Driven two-mode Jaynes–Cummings model: bounds on ⟨σz⟩

A doublet (σz = ±1, σ₊ = σ₋† = |↑⟩⟨↓|) couples to untruncated oscillators a and b. In units of a's quantum,
H = a†a + b†b + 0.5σz + 0.1(abσ₊ + a†b†σ₋) + 0.25(σ₊ + σ₋).
Enclose ⟨σz⟩ in the lowest of the states that H connects to |1,0,↓⟩ (one quantum in a, none in b).

Bounds are rounded outwards (lower ones down, upper ones up), and pivots are rounded down. Widths come from the printed numbers.

abσ₊ annihilates |1,0,↓⟩, and σ₊ and a†b†σ₋ alternately generate |1,0,↓⟩, |1,0,↑⟩, |2,1,↓⟩, |2,1,↑⟩, |3,2,↓⟩, …. In this chain d(n) = ⟨n|H|n⟩ and β(n) = ⟨n−1|H|n⟩², counting sites from 0.
|j+1,j,↓⟩: d(2j) = (j+1) + j − 0.5 = 2j + 0.5, β(2j) = 0.01j(j+1).
|j+1,j,↑⟩: d(2j+1) = (j+1) + j + 0.5 = 2j + 1.5, β(2j+1) = 0.0625.
Thus d = 0.5, 1.5, 2.5, 3.5, 4.5, 5.5, 6.5, 7.5, … and β = 0, 0.0625, 0.02, 0.0625, 0.06, 0.0625, 0.12, 0.0625, ….

The lowest state is a trial state for H + εσz, whose lowest level therefore obeys E(ε) ≤ E(0) + ε⟨σz⟩. So E(0) is needed from above, and E(±ε) from below. The state ψ = (50, −12, 1) has Σψ² = 2645 and Σdψ² = 1250 + 216 + 2.5 = 1468.5, and the links subtract 2(600√0.0625 + 12√0.02) ≥ 303.39, so ⟨H⟩ ≤ (1468.5 − 303.39)/2645 ≤ 0.4405. Its own value of σz, (−2500 + 144 − 1)/2645 ≈ −0.891, is no bound.

For ε = 0.05, d(2j) = 2j + 0.45 and d(2j+1) = 2j + 1.55. For any weight q > 0, a link can lower the energy by at most qψ(n)² + (β/q)ψ(n−1)², by a completed square. So H ≥ diag R, with R(n) = d(n) − q(n) − β(n+1)/q(n+1) and q(0) = 0. The weights q(2j) = j+1 and q(2j+1) = 2.5 give, for n ≥ 1,
R(2j) = 2j + 0.45 − (j+1) − 0.025 = j − 0.575,
R(2j+1) = 2j + 1.55 − 2.5 − 0.01(j+1) = 1.99j − 0.96.
Beyond site 3, R(n) ≥ R(4) = 1.425 ≥ x = 0.3953, so there the pivots of H − x, eliminated inwards by p(n) = d(n) − x − β(n+1)/p(n+1), are at least q(n). From q(4) = 3, rounding down:
p(3): 3.1547 − 0.06/3 → 3.1347
p(2): 2.0547 − 0.0625/3.1347 → 2.0347
p(1): 1.1547 − 0.02/2.0347 → 1.1448
p(0): 0.0547 − 0.0625/1.1448 → 0.0001
All are positive, so E(0.05) ≥ 0.3953.

For ε = −0.05, d(2j) = 2j + 0.55 and d(2j+1) = 2j + 1.45. The same q gives R(2j) = j − 0.475 and R(2j+1) = 1.99j − 1.06. Beyond site 3, R(n) ≥ R(4) = 1.525 ≥ x = 0.4845, and from q(4) = 3:
p(3): 2.9655 − 0.06/3 → 2.9455
p(2): 2.0655 − 0.0625/2.9455 → 2.0442
p(1): 0.9655 − 0.02/2.0442 → 0.9557
p(0): 0.0655 − 0.0625/0.9557 → 0.0001
So E(−0.05) ≥ 0.4845.

Hence ⟨σz⟩ ≥ (0.3953 − 0.4405)/0.05 = −0.904 and ⟨σz⟩ ≤ (0.4405 − 0.4845)/0.05 = −0.88. With more digits in the energies:
last site kept | ε | lower | upper | width/range of σz
1 | ±0.1 | −0.914 | −0.865 | 0.025
1 | ±0.01 | −0.95 | −0.83 | 0.060
1 | ±0.001 | −1.43 | −0.36 | 0.54
3 | ±0.1 | −0.909 | −0.870 | 0.020
3 | ±0.01 | −0.8945 | −0.8908 | 0.0019
3 | ±0.001 | −0.89290 | −0.89245 | 2.3e-4
5 | ±0.1 | −0.909 | −0.870 | 0.020
5 | ±0.01 | −0.8945 | −0.8908 | 0.0019
5 | ±0.001 | −0.89286 | −0.89249 | 1.9e-4

The curvature −E″(0) ≈ 0.37 adds about 0.37|ε| to the width at small ε, while errors in the energies are divided by |ε|. From the row with last site 5 and ε = ±0.001, −0.89286 ≤ ⟨σz⟩ ≤ −0.89249.